From D towards DQG, one inequality at a time: cyclobutenedione (C₄H₂O₂), (6e, 6o)

The model geometry is planar C2v, with these bond lengths in Å: C1–O1, C4–O2 1.19; C1–C2, C3–C4 1.49; C1–C4 1.55; C2–C3 1.35; C2–H1, C3–H2 1.07. Angles: O1–C1–C2 136°, H1–C2–C1 132°. H is the Coulomb Hamiltonian of 6 electrons in the 6 natural orbitals of a ¹A₁ CASSCF/cc-pVDZ solution, with 18 inner orbitals (10 a₁, 8 b₂) kept full. This finite model is defined by its integrals in double precision, and its lower bounds say nothing about the continuum.

Orbitals (C2v labels; main atomic weights):
1 (b₁): π(C–O, C–C); C1/C4 2p 44%, C2/C3 2p 29%
2 (a₂): π(C–O); O 2p 68%, C1/C4 2p 31%
3 (b₁): π(C2–C3); C2/C3 2p 61%, O 2p 35%
4 (a₂): π*(C2–C3); C2/C3 2p 63%, C1/C4 2p 20%
5 (b₁): π*(C–O, C–C); C1/C4 2p 52%, O 2p 37%
6 (a₂): π*(C–O, C–C); C1/C4 2p 46%, C2/C3 2p 36%

The determinant Φ with occupations |222000⟩ lies at −302.3164 hartree. E is H's lowest singlet eigenvalue, in millihartree (mEh) from there, and −E will be called the correlation energy. Starting from the D lower bound, how much does each short violated inequality of type Q or G buy?

Energy bounds are rounded outwards (lower ones down, upper ones up). The gaps and percentages that follow come from the printed numbers.

⟨H⟩ is linear in the one- and two-electron density matrices (the moments), so its minimum under conditions that every state obeys is a lower bound, here certified in interval arithmetic. The minimizing moments are called the optimum. With annihilators a, occupations n = a†a and their total N, ⟨B†B⟩ ≥ 0 for any linear combination B of monomials aa (D), a†a† (Q) or a†a (G). The moments are spin-invariant, and obey the sum rules ⟨X(N − 6)⟩ = ⟨XS_z⟩ = 0 for X = 1 or a†a.

Full CI (92 ¹A₁ functions) gives a state Ψ with the leading weights |222000⟩ 0.892, |220200⟩ 0.019, |211110⟩ 0.013, |121101⟩ 0.011, |202020⟩ 0.010, |112011⟩ 0.0090 and occupations 1.949, 1.926, 1.902, 0.099, 0.080, 0.044. Ψ proves E ≤ −93.17 and is numerically exact, so a lower bound's gap to that is its own slack. D gives E ≥ −1784.3, a gap of 1815% of the correlation energy, and DQG gives E ≥ −97.13 (4.3%, in 0.07 s). Each step below finds a few monomials that expose a violation in the last optimum, imposes the condition on all their combinations (a small block of its matrix), and minimizes again. Progress is given as a share of the way from D to DQG. Moments are uncertified, and those of the D optimum include the occupations 2.088, 2.930, 0.747, 0.034, 0.165, 0.035.

Step 1. The optimum violates G on orbitals 1 [π(C–O, C–C)] and 2 [π(C–O)]. Take B₁ = a†₁↑a₂↓ and B₂ = a†₂↑a₁↓.
rounded mean of | Ψ | D
B₁†B₁ = (1−n₁↑)n₂↓ = n₂↓ − n₁↑n₂↓ | 0.017 | 0.451
B₂†B₂ = n₁↓(1−n₂↑) = n₁↓ − n₁↓n₂↑ | 0.028 | 0.030
B₁†B₂ = a†₂↓a₁↑a†₂↑a₁↓ = −a†₂↑a†₂↓a₁↓a₁↑ | −0.010 | 2.011
In the last column the cross term's size exceeds the Cauchy–Schwarz limit √(0.451×0.030) = 0.116. For B = B₁ − B₂, ⟨B†B⟩ = 0.451 + 0.030 − 2×2.011 = −3.541, against 0.065 in Ψ. Then E ≥ −1581.6, up by 202.7, and 12% of the way.

Step 2. The optimum violates G on orbitals 1 [π(C–O, C–C)], 2 [π(C–O)] and 3 [π(C2–C3)]. Take B₁ = a†₂↑a₁↑ and B₂ = a†₃↓a₂↓.
rounded mean of | Ψ | after step 1
B₁†B₁ = n₁↑(1−n₂↑) = n₁↑ − n₁↑n₂↑ | 0.036 | −0.244
B₂†B₂ = n₂↓(1−n₃↓) = n₂↓ − n₂↓n₃↓ | 0.047 | −0.301
B₁†B₂ = a†₁↑a₂↑a†₃↓a₂↓ = a†₁↑a†₃↓a₂↓a₂↑ | 0.007 | −1.461
The last column's −0.301 for B₂ is already impossible, and the cross term makes it worse. For B = B₁ + B₂, ⟨B†B⟩ = −0.244 − 0.301 − 2×1.461 = −3.467, against 0.097 in Ψ. Then E ≥ −1327.8, up by 253.8, and 27% of the way.

Step 3. The optimum violates G on orbital 1 [π(C–O, C–C)]. For B = a†₁↑a₁↓, B†B = (1−n₁↑)n₁↓ = n₁↓ − n₁↑n₁↓ has the mean 0.018 in Ψ, but −0.812 in that optimum. Then E ≥ −1289.3, up by 38.5, and 29% of the way.

Step 4. The optimum violates G on orbitals 1 [π(C–O, C–C)], 2 [π(C–O)], 3 [π(C2–C3)] and 4 [π*(C2–C3)]. Take B₁ = a†₂↑a₄↓ and B₂ = a†₁↑a₃↓.
rounded mean of | Ψ | after step 3
B₁†B₁ = (1−n₂↑)n₄↓ = n₄↓ − n₂↑n₄↓ | 0.010 | −0.061
B₂†B₂ = (1−n₁↑)n₃↓ = n₃↓ − n₁↑n₃↓ | 0.015 | −0.071
B₁†B₂ = a†₄↓a₂↑a†₁↑a₃↓ = −a†₁↑a†₄↓a₃↓a₂↑ | 0.000 | −0.445
The last column's −0.071 for B₂ is already impossible, and the cross term makes it worse. For B = B₁ + B₂, ⟨B†B⟩ = −0.061 − 0.071 − 2×0.445 = −1.022, against 0.025 in Ψ. Then E ≥ −1170.5, up by 118.8, and 36% of the way.

Step 5. The optimum violates G on orbital 2 [π(C–O)]. For B = a†₂↑a₂↓, B†B = (1−n₂↑)n₂↓ = n₂↓ − n₂↑n₂↓ has the mean 0.017 in Ψ, but −0.395 in that optimum. Then E ≥ −1153.0, up by 17.5, and 37% of the way.

Step 6. The optimum violates Q on orbitals 1 [π(C–O, C–C)], 2 [π(C–O)] and 3 [π(C2–C3)]. Take B₁ = a†₂↑a†₃↓ and B₂ = a†₁↑a†₂↓.
rounded mean of | Ψ | after step 5
B₁†B₁ = (1−n₂↑)(1−n₃↓) = 1 − n₂↑ − n₃↓ + n₂↑n₃↓ | 0.011 | −0.117
B₂†B₂ = (1−n₁↑)(1−n₂↓) = 1 − n₁↑ − n₂↓ + n₁↑n₂↓ | 0.009 | −0.155
B₁†B₂ = a₃↓a₂↑a†₁↑a†₂↓ = a†₁↑a†₂↓a₃↓a₂↑ | 0.008 | −0.442
The last column's −0.155 for B₂ is already impossible, and the cross term makes it worse. For B = B₁ + B₂, ⟨B†B⟩ = −0.117 − 0.155 − 2×0.442 = −1.156, against 0.036 in Ψ. Then E ≥ −1011.4, up by 141.6, and 46% of the way.

Step 7. The optimum violates G on orbitals 1 [π(C–O, C–C)], 2 [π(C–O)] and 3 [π(C2–C3)]. Take B₁ = a†₁↑a₂↓ and B₂ = a†₃↑a₂↓.
rounded mean of | Ψ | after step 6
B₁†B₁ = (1−n₁↑)n₂↓ = n₂↓ − n₁↑n₂↓ | 0.017 | 0.021
B₂†B₂ = n₂↓(1−n₃↑) = n₂↓ − n₂↓n₃↑ | 0.038 | −0.008
B₁†B₂ = −n₂↓a†₃↑a₁↑ | −0.008 | 0.636
The last column's −0.008 for B₂ is already impossible, and the cross term makes it worse. For B = B₁ − B₂, ⟨B†B⟩ = 0.021 − 0.008 − 2×0.636 = −1.259, against 0.071 in Ψ. Then E ≥ −998.5, up by 12.9, and 47% of the way.

Step 8. The optimum violates G on orbitals 3 [π(C2–C3)] and 4 [π*(C2–C3)]. Take B₁ = a†₄↓a₃↓ and B₂ = a†₃↑a₄↑.
rounded mean of | Ψ | after step 7
B₁†B₁ = n₃↓(1−n₄↓) = n₃↓ − n₃↓n₄↓ | 0.932 | 0.264
B₂†B₂ = (1−n₃↑)n₄↑ = n₄↑ − n₃↑n₄↑ | 0.030 | −0.049
B₁†B₂ = a†₃↓a₄↓a†₃↑a₄↑ = a†₃↑a†₃↓a₄↓a₄↑ | −0.137 | −0.455
The last column's −0.049 for B₂ is already impossible, and the cross term makes it worse. For B = B₁ + B₂, ⟨B†B⟩ = 0.264 − 0.049 − 2×0.455 = −0.695, against 0.688 in Ψ. Then E ≥ −978.5, up by 20.0, and 48% of the way.

Step 9. The optimum violates G on orbitals 1 [π(C–O, C–C)] and 3 [π(C2–C3)]. Take B₁ = a†₃↓a₁↓ and B₂ = a†₁↑a₃↑.
rounded mean of | Ψ | after step 8
B₁†B₁ = n₁↓(1−n₃↓) = n₁↓ − n₁↓n₃↓ | 0.047 | 0.373
B₂†B₂ = (1−n₁↑)n₃↑ = n₃↑ − n₁↑n₃↑ | 0.024 | 0.180
B₁†B₂ = a†₁↓a₃↓a†₁↑a₃↑ = a†₁↑a†₁↓a₃↓a₃↑ | 0.012 | −0.658
In the last column the cross term's size exceeds the Cauchy–Schwarz limit √(0.373×0.180) = 0.259. For B = B₁ + B₂, ⟨B†B⟩ = 0.373 + 0.180 − 2×0.658 = −0.763, against 0.095 in Ψ. Then E ≥ −971.7, up by 6.8, and 48% of the way.

Step 10. The optimum violates G on orbitals 2 [π(C–O)] and 3 [π(C2–C3)]. Take B₁ = a†₃↓a₂↓ and B₂ = a†₂↑a₃↑.
rounded mean of | Ψ | after step 9
B₁†B₁ = n₂↓(1−n₃↓) = n₂↓ − n₂↓n₃↓ | 0.047 | 0.212
B₂†B₂ = (1−n₂↑)n₃↑ = n₃↑ − n₂↑n₃↑ | 0.035 | 0.039
B₁†B₂ = a†₂↓a₃↓a†₂↑a₃↑ = a†₂↑a†₂↓a₃↓a₃↑ | 0.011 | −0.524
In the last column the cross term's size exceeds the Cauchy–Schwarz limit √(0.212×0.039) = 0.091. For B = B₁ + B₂, ⟨B†B⟩ = 0.212 + 0.039 − 2×0.524 = −0.797, against 0.104 in Ψ. Then E ≥ −953.2, up by 18.5, and 49% of the way.

Some later steps, taken in the same way:
step | type | the block's lowest eigenvalue | E ≥ | of the way | gap over −E
15 | G | −0.40 | −836.4 | 56% | 798%
20 | Q | −0.24 | −746.7 | 61% | 701%
30 | G | −0.16 | −650.7 | 67% | 598%
40 | Q | −0.16 | −537.8 | 74% | 477%

At step 10, withdrawing the block of step 1, 2, 3, 4, 5, 6, 7, 8, 9 or 10 would cost 48.7, 59.7, under 0.1, 64.0, under 0.1, 126.1, 2.3, 20.5, 23.6 or 18.5 mEh. After step 40, the whole matrices still have an eigenvalue of −0.73 in Q and −1.5 in G.